Weighted clusters for the spin-1 Heisenberg model on the face-centred cubic lattice

Spins 1 sit on the infinite face-centred cubic lattice. Its 3D cell has one site (A), and A(1,0,0) is A shifted by (1,0,0) cells. Each cell's six bonds are equivalent, with J = 1: A–A(1,0,0), A–A(0,1,0), A–A(0,0,1), A–A(1,−1,0), A–A(1,0,1), A–A(0,1,1).
H = Σ J Sᵢ·Sⱼ counts each bond once, with ħ = 1. Bound the ground-state energy per site, e.

Bounds are rounded outwards (lower ones down, upper ones up), and a tiny safety margin can shift even round values. Unless stated otherwise, gaps and percentages come from the printed numbers.

Let c be the mean of ⟨S·S⟩ over the bonds. Then e = 6c. Adding angular momenta shows 6c ≥ −4 on a tetrahedron (A, A(1,0,0), A(0,1,0), A(0,0,−1)). Multiplying by 1 gives e ≥ −4.0000.

Any state bounds e from above. These repeat a unit along the given cell vectors, perhaps with commuting or disjoint gates on top, so that interval arithmetic can evaluate them on the infinite lattice.
optimized unit | repeated by | e ≤
two unentangled spins | (1,0,0) (1,−1,1) (0,1,1) | −2 + 10⁻⁶
two spins with 12 commuting gates exp(−iθSᶻSᶻ), one a bond, in local axes | (1,0,0) (1,−1,1) (0,1,1) | −2.3445
one 10-site cluster | (2,−1,−1) (1,0,2) (0,2,0) | −2.1985
one 10-site cluster joined by three 3-site gates | (2,−1,−1) (1,0,2) (0,2,0) | −2.2845

For Anderson's cluster bound, spread one cell's total coupling, 6 for c, over the matching terms in a cluster, to make an operator W. Averaged over its symmetry copies, ⟨W⟩ = e in the ground state, so e ≥ λ for its lowest eigenvalue λ. The weights can be tuned, and other terms added with weights that cancel over equivalent places, since neither changes that average. These are six of 37 clusters tried with tuned weights, each the best trade-off of bound and simplicity in its size range, except III, picked as a weaker contrast:
I, a tetrahedron: A, A(1,0,0), A(0,1,0), A(0,0,−1)
II, a triangle with two of its 22 neighbours: A, A(1,0,0), A(0,0,−1), A(0,1,0), A(0,−1,−1)
III, a square with two of its 26 neighbours: A, A(1,0,0), A(1,1,1), A(0,1,1), A(0,1,0), A(1,0,1)
IV, a triangle with one of its 22 neighbours and three further sites: A, A(1,0,0), A(0,0,−1), A(0,1,0), A(0,2,0), A(−1,2,0), A(0,2,1)
V, A with seven of its twelve neighbours: A, A(−1,0,0), A(0,1,1), A(0,−1,−1), A(0,−1,0), A(0,0,1), A(−1,1,0), A(−1,0,−1)
VI, a tetrahedron with six of its 24 neighbours: A, A(1,0,0), A(0,1,0), A(0,0,−1), A(1,1,0), A(1,−1,0), A(1,0,1), A(1,0,−1), A(1,1,1), A(1,−1,−1)

The table has certified lower bounds on e, with the number of free weights in brackets. The gap is from a row's best bound to the best trial state's energy, relative to that energy's magnitude, 2.3445.
cluster | sites | bonds | equal weights | tuned weights | added pair terms | added four-site terms | gap | seconds
I | 4 | 6 | −4.0001 | none free | none free | none free | 71% | <0.1
II | 5 | 8 | −4.5001 | −3.7692 (4) | −3.7517 (8) | −3.6805 (9) | 57% | 0.1
III | 6 | 12 | −4.5001 | none free | none free | none free | 92% | 0.1
IV | 7 | 12 | −3.5001 | −3.3334 (1) | −3.3334 (2) | none free | 42% | 0.2
V | 8 | 17 | −4.0954 | −3.2743 (5) | −3.2403 (14) | −3.1119 (36) | 33% | 2
VI | 10 | 24 | −3.6217 | −2.9968 (5) | −2.9759 (12) | not run | 27% | 26
On VI, tuned weights close 49% of the gap from −3.6217 and added pair terms 1.6%. The 5 sites of II beat the 6 of III by 0.8196.

Number the sites of VI from 1 to 10. Each row's terms share its weight evenly.
for | terms | equal weight | mean in a ground state of that W | tuned weight
c | 1–2, 2–3, 2–4 | 0.75 | −0.145 | 1.56
c | 1–3, 1–4, 3–4 | 0.75 | −0.726 | 0.63
c | 1–6, 1–7, 3–5, 3–9, 4–8, 4–10 | 1.5 | −0.719 | 1.17
c | 2–5, 2–6, 2–7, 2–8, 2–9, 2–10 | 1.5 | −0.261 | 2
c | 5–8, 6–10, 7–9 | 0.75 | −1.387 | 0.15
c | 5–9, 6–7, 8–10 | 0.75 | −0.613 | 0.49
Equal weights let c be −1.387 on 5–8 but −0.145 on the equivalent 1–2. Tuning gives these two terms the weights 0.050 and 0.52, and both means become −0.499 in a mixture of the tuned W's lowest states. For total Sᶻ = 0, 1, 2, 3, 4, W's lowest levels are −2.9974, −2.9974, −2.9974, −2.9964, −2.9245, and no other sector goes below the least of them. With these rounded weights, interval Cholesky factorization proves W ≥ −2.9974, so e ≥ −2.9974. The table's −2.9968 comes from a separate certificate, with the weights tuned to seven decimals.

That optimum still tells apart operators that the lattice makes equivalent. Added terms equalize the sets (a) and (b) in turn, each the best of up to four tried, using six of the seven further free weights.
set | added terms | mean just before its turn | weight
(a) | (S·S)² on 1–2, 2–3, 2–4 | 1.744 | 0.019
(a) | (S·S)² on 1–3, 1–4, 3–4 | 1.715 | 0.005
(a) | (S·S)² on 1–6, 1–7, 3–5, 3–9, 4–8, 4–10 | 1.646 | 0.062
(a) | (S·S)² on 2–5, 2–6, 2–7, 2–8, 2–9, 2–10 | 1.631 | −0.112
(a) | (S·S)² on 5–8, 6–10, 7–9 | 1.570 | −0.021
(a) | (S·S)² on 5–9, 6–7, 8–10 | 2.112 | 0.047
(b) | S·S on 1–5, 1–8, 3–6, 3–10, 4–7, 4–9 | 0.146 | −0.056
(b) | S·S on 5–7, 5–10, 6–8, 6–9, 7–10, 8–9 | 0.199 | 0.056
The six earlier weights are now 1.571, 0.65, 1.148, 1.964, 0.133, 0.534. With this rounding, W ≥ −2.9759, so e ≥ −2.9759, a gain of 0.0215. With unrounded weights, the two steps bring 93% and 7% of the gain.

So −2.9759 ≤ e ≤ −2.3445, which is 0.3445 to 0.9759 below the unentangled state's −2.